H₄³⁺ as an irregular cluster: a lower bound from the local energy, built term by term

An electron moves around these fixed nuclei, with positions (x, y, z) in bohr:
  1: charge 1 at (−2.8, −2.4, −1.1)
  2: charge 1 at (0.3, −0.6, 2.4)
  3: charge 1 at (5.1, 0.2, −1)
  4: charge 1 at (−2.6, 2.8, −0.4)
E is the ground-state energy. In atomic units, without the constant repulsion between the nuclei, H = −∇²/2 + V, where V is the sum over the nuclei of −(charge)/(distance from the nucleus). Write Δ for ∇².
A variational calculation with many Gaussians gives E ≈ −1.0850 (computed). The task is to prove a lower bound without a basis set.

Terms that are alike share a coefficient, and are written as sums:
  Σ is over all the nuclei
  Σ_A is over nucleus 1
  Σ_B is over nucleus 2
  Σ_C is over nucleus 3
  Σ_D is over nucleus 4
  Σ_K is over the pair (1, 2), 5.0 apart
  Σ_L is over the pair (1, 4), 5.3 apart
  Σ_M is over the pair (2, 4), 5.3 apart
  Σ_N is over the pair (2, 3), 5.9 apart
  Σ_O is over the pair (3, 4), 8.1 apart
  Σ_P is over the pair (1, 3), 8.3 apart
  Σ_U is over the triple (1, 2, 3)
Inside a sum, a, b and d are the electron's distances from the first, second and third nucleus. So |∇a| = 1 and Δa = 2/a, and c = ∇a·∇b is the cosine of the angle between the directions to the two nuclei. Also r² = x² + y² + z².

The local energy of φ = exp(−S) is
  W = Hφ/φ = V + ΔS/2 − |∇S|²/2.
For any state ψ, integration by parts gives ⟨ψ|H − W|ψ⟩ = ∫|∇ψ − ψ∇φ/φ|²/2 ≥ 0, so E ≥ inf W (Barta's inequality). Here S must be finite inside the region. It may have cusps, but no kink across a surface, which would add a delta function to W. W is concave in the coefficients of S, so optimizing them is a convex problem with one constraint for each configuration, and only a few constraints are active. Adding a multiple of f to S changes W at the rate Δf/2 − ∇S·∇f. It can raise the best bound by at most its coefficient times the sum of these rates, weighted by the active constraints' Lagrange multipliers. Limits are for ε → 0⁺. Where W diverges, the constraint is that its leading coefficient is not negative, and the rates are those of that coefficient. The rates use the printed coefficients. Multipliers and optimized values are only computed. The multipliers add up to 1, apart from those where W diverges, and negligible ones are left out. “Proved” means that W ≥ the bound was verified for all configurations by interval arithmetic on boxes, with 1/r as a coordinate far away, and with each pole bounded through its coefficient. Proved bounds are rounded down, and the gaps and their percentages come from the bounds and E as printed.

Start with S = α Σ_A(a) + β Σ_B(a) + γ Σ_C(a) + δ Σ_D(a), a product of orbitals on all the nuclei. W's poles at the nuclei must not be negative, so α ≥ 1, β ≥ 1, γ ≥ 1 and δ ≥ 1. But far away all the ∇a are parallel, so |∇S|² tends to at least 16, and the best bound is only −8. S needs each cusp only near its own nucleus.

Each new term comes from a scan of simple ones, with additive constants sized from the variational calculation. Every candidate in turn is added, with all the coefficients roughly optimized, and one is picked by how close its bound comes to the computed E, with a penalty for a long formula. The other candidates shown are sampled afterwards, favouring those that gain, but leaving out any that beat it or nearly tie. Pairs of the candidates shown are tried too, though some may be skipped. A pair is kept only if it looks clearly better than those tried that include the term picked and have no tiny coefficient. The search also tries dropping a term that it added earlier. These tries are reported only when they are adopted.

Round 1. About 370 candidates are tried for a term ηf, including these:
  f = Σ_D(√(5 + a²)), Δf = Σ_D(3/√(5 + a²) − a²/((5 + a²)√(5 + a²))).
  f = Σ_P(1/(a² + b²)), Δf = Σ_P(−12/(a² + b²)² + 8a²/(a² + b²)³ + 8b²/(a² + b²)³ + 16abc/(a² + b²)³).
  f = Σ_D(1/(0.5 + a²)), Δf = Σ_D(8a²/(0.5 + a²)³ − 6/(0.5 + a²)²).
  f = ln(Σ_A(exp(−0.5a)) + 1.5 Σ_B(exp(−0.5a)) + Σ_C(exp(−0.5a)) + Σ_D(exp(−0.5a))).
  f = Σ_P(1/(5 + ab)), Δf = Σ_P(−2a/(b(5 + ab)²) − 2b/(a(5 + ab)²) − 2c/(5 + ab)² + 2a²/(5 + ab)³ + 2b²/(5 + ab)³ + 4abc/(5 + ab)³).
  f = ln(Σ(exp(−a))), for which, with m for the sum, ∇m = Σ((−exp(−a))∇a), Δm = Σ((1 − 2/a) exp(−a)) and Δf = Δm/m − |∇m|²/m².
  f = 1/(5 + r²), Δf = 8r²/(5 + r²)³ − 6/(5 + r²)².
With all the coefficients optimized again:
  f | best η | bound
  Σ_D(√(5 + a²)) | −0.48 | −6.23
  Σ_P(1/(a² + b²)) | no gain (meaning under about 1% of what is left to gain)
  Σ_D(1/(0.5 + a²)) | no gain
  ln(Σ_A(exp(−0.5a)) + 1.5 Σ_B(exp(−0.5a)) + Σ_C(exp(−0.5a)) + Σ_D(exp(−0.5a))) | −2.5 | −1.13
  Σ_P(1/(5 + ab)) | −11 | −5.02
  ln(Σ(exp(−a))) | −0.95 | −1.20
  1/(5 + r²) | no gain
Keep ln(Σ_A(exp(−0.5a)) + 1.5 Σ_B(exp(−0.5a)) + Σ_C(exp(−0.5a)) + Σ_D(exp(−0.5a))), so that S = α Σ_A(a) + β Σ_B(a) + γ Σ_C(a) + δ Σ_D(a) + η ln(Σ_A(exp(−0.5a)) + 1.5 Σ_B(exp(−0.5a)) + Σ_C(exp(−0.5a)) + Σ_D(exp(−0.5a))).
With η = −2.5, δ = 0, γ = 0, β = −0.05 and α = 0, E ≥ −1.131 is proved, which leaves a gap of 0.046 to the computed E.
At the optimum, the active constraints are:
  (1) (−0.342, −0.362, 3.149), 1.0 from nucleus 2: multiplier 0.49
  (2) (0.5, −0.4, 1.3), 1.1 from nucleus 2: multiplier 0.27
  (3) (−2.23, −2.75, −1.28), 0.69 from nucleus 1: multiplier 0.24

Round 2. About 370 candidates are tried for a term ζf, including these:
  f = Σ_N(ab/(0.5 + a + b)), Δf = Σ_N(2a/(b(0.5 + a + b)) + 2b/(a(0.5 + a + b)) + 2c/(0.5 + a + b) − 2a(2 + c)/(0.5 + a + b)² − 2b(2 + c)/(0.5 + a + b)² + 4ab(1 + c)/(0.5 + a + b)³).
  f = Σ_N((a − b)³), Δf = Σ_N(−6a²/b + 30a + 6b²/a − 30b − 12ac + 12bc).
  f = Σ_L(1/(2 + ab)), Δf = Σ_L(−2a/(b(2 + ab)²) − 2b/(a(2 + ab)²) − 2c/(2 + ab)² + 2a²/(2 + ab)³ + 2b²/(2 + ab)³ + 4abc/(2 + ab)³).
  f = ln(Σ_A(exp(−0.8a)) + 2 Σ_B(exp(−0.8a)) + Σ_C(exp(−0.8a)) + Σ_D(exp(−0.8a))).
With all the coefficients optimized again:
  f | rates at (1), (2), (3) | weighted sum | best ζ | bound
  Σ_N(ab/(0.5 + a + b)) | −0.14, −0.032, 0.077 | −0.059 | −0.030 | −1.128
  Σ_N((a − b)³) | 74, −70, −19 | 13 | no gain
  Σ_L(1/(2 + ab)) | 0.0046, −0.0027, 0.10 | 0.026 | no gain
  ln(Σ_A(exp(−0.8a)) + 2 Σ_B(exp(−0.8a)) + Σ_C(exp(−0.8a)) + Σ_D(exp(−0.8a))) | 0.089, −0.043, −0.28 | −0.035 | −0.39 | −1.119
Keep ln(Σ_A(exp(−0.8a)) + 2 Σ_B(exp(−0.8a)) + Σ_C(exp(−0.8a)) + Σ_D(exp(−0.8a))), so that S = α Σ_A(a) + β Σ_B(a) + γ Σ_C(a) + δ Σ_D(a) + η ln(Σ_A(exp(−0.5a)) + 1.5 Σ_B(exp(−0.5a)) + Σ_C(exp(−0.5a)) + Σ_D(exp(−0.5a))) + ζ ln(Σ_A(exp(−0.8a)) + 2 Σ_B(exp(−0.8a)) + Σ_C(exp(−0.8a)) + Σ_D(exp(−0.8a))).
With ζ = −0.4, η = −1.7, δ = 0.015, γ = 0.01, β = −0.03 and α = 0.018, E ≥ −1.12 is proved, which leaves a gap of 0.035.
At the optimum, the active constraints are:
  (1) (0.15, −0.19, 0.36), 2.1 from nucleus 2: multiplier 0.54
  (2) (0.25, −0.5, 3.16), 0.77 from nucleus 2: multiplier 0.36
  (3) (−2.9, −2.8, −0.7), 0.57 from nucleus 1: multiplier 0.1

Round 3. About 370 candidates are tried for a term κf, including these:
  f = ln(Σ(exp(−1.2a))), for which, with m for the sum, ∇m = Σ((−1.2 exp(−1.2a))∇a), Δm = Σ((1.44 − 2.4/a) exp(−1.2a)) and Δf = Δm/m − |∇m|²/m².
  f = ln(Σ(1/(10 + a)²)), for which, with m for the sum, ∇m = Σ((−2/(10 + a)³)∇a), Δm = Σ(6/(10 + a)⁴ − 4/(a(10 + a)³)) and Δf = Δm/m − |∇m|²/m².
  f = Σ_U(abd/(a + b + d)³).
  f = y²/√(2 + r²), Δf = −7y²/((2 + r²)√(2 + r²)) + 3r²y²/((2 + r²)²√(2 + r²)) + 2/√(2 + r²).
With all the coefficients optimized again:
  f | rates at (1), (2), (3) | weighted sum | best κ | bound
  ln(Σ(exp(−1.2a))) | 0.34, −0.20, −0.82 | 0.030 | 0.10 | −1.116
  ln(Σ(1/(10 + a)²)) | −0.014, 0.038, −0.026 | 0.0035 | 2.0 | −1.113
  Σ_U(abd/(a + b + d)³) | −0.0059, −0.0010, 0.0062 | −0.0029 | −3.8 | −1.112
  y²/√(2 + r²) | 0.67, 0.32, −0.78 | 0.40 | 0.0084 | −1.117
Keep Σ_U(abd/(a + b + d)³), so that S = α Σ_A(a) + β Σ_B(a) + γ Σ_C(a) + δ Σ_D(a) + η ln(Σ_A(exp(−0.5a)) + 1.5 Σ_B(exp(−0.5a)) + Σ_C(exp(−0.5a)) + Σ_D(exp(−0.5a))) + ζ ln(Σ_A(exp(−0.8a)) + 2 Σ_B(exp(−0.8a)) + Σ_C(exp(−0.8a)) + Σ_D(exp(−0.8a))) + κ Σ_U(abd/(a + b + d)³).
With κ = −3.7, ζ = −0.37, η = −1.89, δ = 0.01, γ = 0.007, β = −0.037 and α = 0.012, E ≥ −1.113 is proved, which leaves a gap of 0.028.
At the optimum, the active constraints are:
  (1) (0.31, 0.53, 3.16), 1.4 from nucleus 2: multiplier 0.39
  (2) (−0.4, 0, −0.5), 3.0 from nucleus 2: multiplier 0.36
  (3) (−2.61, −2.68, −0.68), 0.54 from nucleus 1: multiplier 0.22
  (4) (−3.2, 3, 0.8), 1.4 from nucleus 4: multiplier 0.03
  (5) (0.3 + ε, −0.6, 2.4), on nucleus 2: εW → β − 0.44η − 0.784ζ + 0.0227κ − 1 (to three digits), multiplier 0.051

Round 4. About 370 candidates are tried for a term νf, including these:
  f = Σ_N(1/(0.5 + ab)), Δf = Σ_N(−2a/(b(0.5 + ab)²) − 2b/(a(0.5 + ab)²) − 2c/(0.5 + ab)² + 2a²/(0.5 + ab)³ + 2b²/(0.5 + ab)³ + 4abc/(0.5 + ab)³).
  f = ln(Σ_A(exp(−2a)) + Σ_B(exp(−2a)) + Σ_C(exp(−2a)) + 2 Σ_D(exp(−2a))).
  f = Σ_M((a − b)²), Δf = Σ_M(12 − 4a/b − 4b/a − 4c).
  f = Σ_O(ab/(a + b)), Δf = Σ_O(2a/(b(a + b)) + 2b/(a(a + b)) + 2c/(a + b) − 2a(2 + c)/(a + b)² − 2b(2 + c)/(a + b)² + 4ab(1 + c)/(a + b)³).
  f = Σ_K(1/(0.5 + ab)), Δf = Σ_K(−2a/(b(0.5 + ab)²) − 2b/(a(0.5 + ab)²) − 2c/(0.5 + ab)² + 2a²/(0.5 + ab)³ + 2b²/(0.5 + ab)³ + 4abc/(0.5 + ab)³).
  f = x/√(2 + r²), Δf = 3r²x/((2 + r²)²√(2 + r²)) − 5x/((2 + r²)√(2 + r²)).
One more from the sample is left out, because its weighted sum of rates is unreliable.
With all the coefficients optimized again:
  f | rates at (1), (2), (3), (4), (5) | weighted sum | best ν | bound
  Σ_N(1/(0.5 + ab)) | 0.089, 0.0061, −0.0011, 0.0035, −24 | −1.2 | no gain
  ln(Σ_A(exp(−2a)) + Σ_B(exp(−2a)) + Σ_C(exp(−2a)) + 2 Σ_D(exp(−2a))) | 0.66, 1.4, −1.8, 0.64, −2.0 | 0.28 | 0.011 | −1.1101
  Σ_M((a − b)²) | 4.7, 2.9, −0.39, 3.1, −11 | 2.3 | 0.0017 | −1.1089
  Σ_O(ab/(a + b)) | −0.093, 0.060, −0.16, −0.31, 0 | −0.059 | −0.090 | −1.1068
  Σ_K(1/(0.5 + ab)) | 0.11, 0.012, 0.27, 0.0061, −20 | −0.91 | no gain
  x/√(2 + r²) | −0.0054, 0.13, −0.038, 0.046, 0 | 0.038 | no gain
Keep Σ_O(ab/(a + b)), so that S = α Σ_A(a) + β Σ_B(a) + γ Σ_C(a) + δ Σ_D(a) + η ln(Σ_A(exp(−0.5a)) + 1.5 Σ_B(exp(−0.5a)) + Σ_C(exp(−0.5a)) + Σ_D(exp(−0.5a))) + ζ ln(Σ_A(exp(−0.8a)) + 2 Σ_B(exp(−0.8a)) + Σ_C(exp(−0.8a)) + Σ_D(exp(−0.8a))) + κ Σ_U(abd/(a + b + d)³) + ν Σ_O(ab/(a + b)).
With ν = −0.09, κ = −3.8, ζ = −0.4, η = −1.82, δ = 0.036, γ = 0.022, β = −0.027 and α = 0.013, E ≥ −1.108 is proved, which leaves a gap of 0.023.

So far, S = 0.013 Σ_A(a) − 0.027 Σ_B(a) + 0.022 Σ_C(a) + 0.036 Σ_D(a) − 1.82 ln(Σ_A(exp(−0.5a)) + 1.5 Σ_B(exp(−0.5a)) + Σ_C(exp(−0.5a)) + Σ_D(exp(−0.5a))) − 0.4 ln(Σ_A(exp(−0.8a)) + 2 Σ_B(exp(−0.8a)) + Σ_C(exp(−0.8a)) + Σ_D(exp(−0.8a))) − 3.8 Σ_U(abd/(a + b + d)³) − 0.09 Σ_O(ab/(a + b))
gives E ≥ −1.108. The gap is 2.1% of the binding energy, −E.

The search went further. Those steps are left out, as each gained little or was not proved, but they did lead to a better bound. The best one proved is E ≥ −1.106, which leaves a gap of 0.021, and comes from
  S = 0.012 Σ_A(a) − 0.026 Σ_B(a) + 0.017 Σ_C(a) + 0.023 Σ_D(a) − 1.78 ln(Σ_A(exp(−0.5a)) + 1.5 Σ_B(exp(−0.5a)) + Σ_C(exp(−0.5a)) + Σ_D(exp(−0.5a))) − 0.42 ln(Σ_A(exp(−0.8a)) + 2 Σ_B(exp(−0.8a)) + Σ_C(exp(−0.8a)) + Σ_D(exp(−0.8a))) − 3.5 Σ_U(abd/(a + b + d)³) − 0.06 Σ_O(ab/(a + b)) + 0.02 Σ_M(ln(5 + (a − b)²)).